Ground state of 24 particles with the Yukawa repulsion exp(−r)/r on a sphere under gravity

24 identical classical particles lie on the sphere ρ² + z² = 1, each with the energy U = 5(1 + z) (ρ is the distance from the z axis). Each of the 276 pairs adds v = exp(−r)/r, with r the straight-line distance. Enclose the lowest energy E₀ over all configurations.

Bounds are rounded outwards (lower ones down, upper ones up). Gaps come from the printed bounds, and shares of the gap are rounded so that they add up.

The tangent in r² at r = 1.44 gives v ≥ 0.36526 − 0.096803r² (rounded outwards). All points lie in a ball of squared radius 1, so Σ_pairs r² ≤ 576, while U ≥ 0, and E₀ ≥ 45.

The best of 600 numerical descents (point group Cs), with its particles grouped by place on the meridian, and with distances and energies from the unrounded positions:
particles | ρ | z | azimuths φ (°) | nearest r | ΣU | Σv within
8 | 0.97 to 1 | 0.03 to 0.23 | 0 45 88 137 180 223 272 315 | 0.62 to 0.67 | 44.8289 | 7.2148
9 | 0.83 to 0.92 | −0.55 to −0.4 | 0 36 77 116 157 203 244 283 324 | 0.55 to 0.57 | 23.8405 | 12.8167
6 | 0.5 to 0.57 | −0.87 to −0.82 | 0 65 122 180 238 295 | 0.52 to 0.54 | 4.6618 | 10.1149
1 | 0.038 | −0.999 | 180 | 0.529 | 0.0036 | 0
Pairs between rows add 20.6335 (1 with 2), 8.5832 (1 with 3), 1.2027 (1 with 4), 24.3599 (2 with 3), 3.1432 (2 with 4), 6.2176 (3 with 4). The total, verified and rounded up, gives E₀ ≤ 167.622.

Let K(x, x′) = Σ_m K_m(s, s′) cos m(φ − φ′), s being the place on the meridian. If each K_m is a positive semidefinite form in a few functions of s, then Σ_ij K, with i = j included, is a sum of squares. Subtracting it and sharing the one-body terms among the pairs gives E₀ ≥ 276 min [v − 2K(x, x′) + W(x) + W(x′)] with W = [U − K(x, x)]/23. With functions adapted to the trial configuration above, a semidefinite program picks K at sampled positions, and the minimum is then bounded rigorously on small cells that cover all positions. Its dual, the relaxed optimum, is a pair distribution that no configuration need have. The table gives its (uncertified) particle count and mean z in zones cut midway between the rows above. Gaps are relative to 24a|v′(a)| = 38.2, with a = 0.560 the median nearest distance.
functions for m = 0, 1, … | relaxed optimum | lower bound | gap | seconds
5 2 2 1 | 2.87 at 0.33, 10.5 at −0.3, 10.52 at −0.86, 0.11 at −0.97 | 147.1 | 54% | 5.6
7 4 3 2 1 | 6.03 at 0.12, 11.06 at −0.47, 6.19 at −0.86, 0.72 at −0.98 | 159.96 | 20% | 6.2
9 6 5 4 3 2 2 1 | 8.63 at 0.07, 8.84 at −0.52, 5.16 at −0.83, 1.37 at −0.99 | 165.69 | 5.1% | 7.2
12 10 8 7 6 6 4 3 2 2 1 | 7.41 at 0.14, 9.07 at −0.44, 6.59 at −0.83, 0.93 at −0.99 | 167.307 | 0.82% | 16
13 12 11 10 9 8 7 6 5 4 3 2 1 | 7.67 at 0.13, 9.24 at −0.46, 6.08 at −0.84, 1.01 at −0.99 | 167.373 | 0.65% | 23

Of the best kernel's gap of 0.249 (with shares from unrounded values), 15% is the trial's Σ_ij K, led by m = 1 (3%). Passing from sampled positions to whole cells loses 51%, and the rest is pairs above the minimum.

The number n of particles with z > cos(9π/16) ≈ −0.195 is 8 in the trial and 7.67 in the best kernel's relaxed optimum. Once n is fixed, pairs with two, one or no particles there can have separate minima. For n = 8 a new kernel gives 28 × 0.606937 + 128 × 0.606657 + 120 × 0.60636 ≥ 167.409. One more kernel is made for n = 0 to 7 together and one for n = 9 to 24 together (69 s in all), and each n takes the best bound from any kernel, the earlier ones included:
n | E, at least
0 | 167.446
1 | 167.442
2 | 167.437
3 | 167.432
4 | 167.427
5 | 167.422
6 | 167.417
7 | 167.411
8 | 167.409
9 | 167.423
10 | 167.444
11 | 167.465
12 | 167.485
13 | 167.505
14 | 167.525
15 | 167.544
16 | 167.563
17 | 167.582
18 | 167.601
19 | 167.619
20 to 24 | 167.637
Bounds above 167.622 rule out all but n = 0 to 19 for a ground state. In all, 167.409 ≤ E₀ ≤ 167.622, a gap of 0.56% against the tangent's 321%.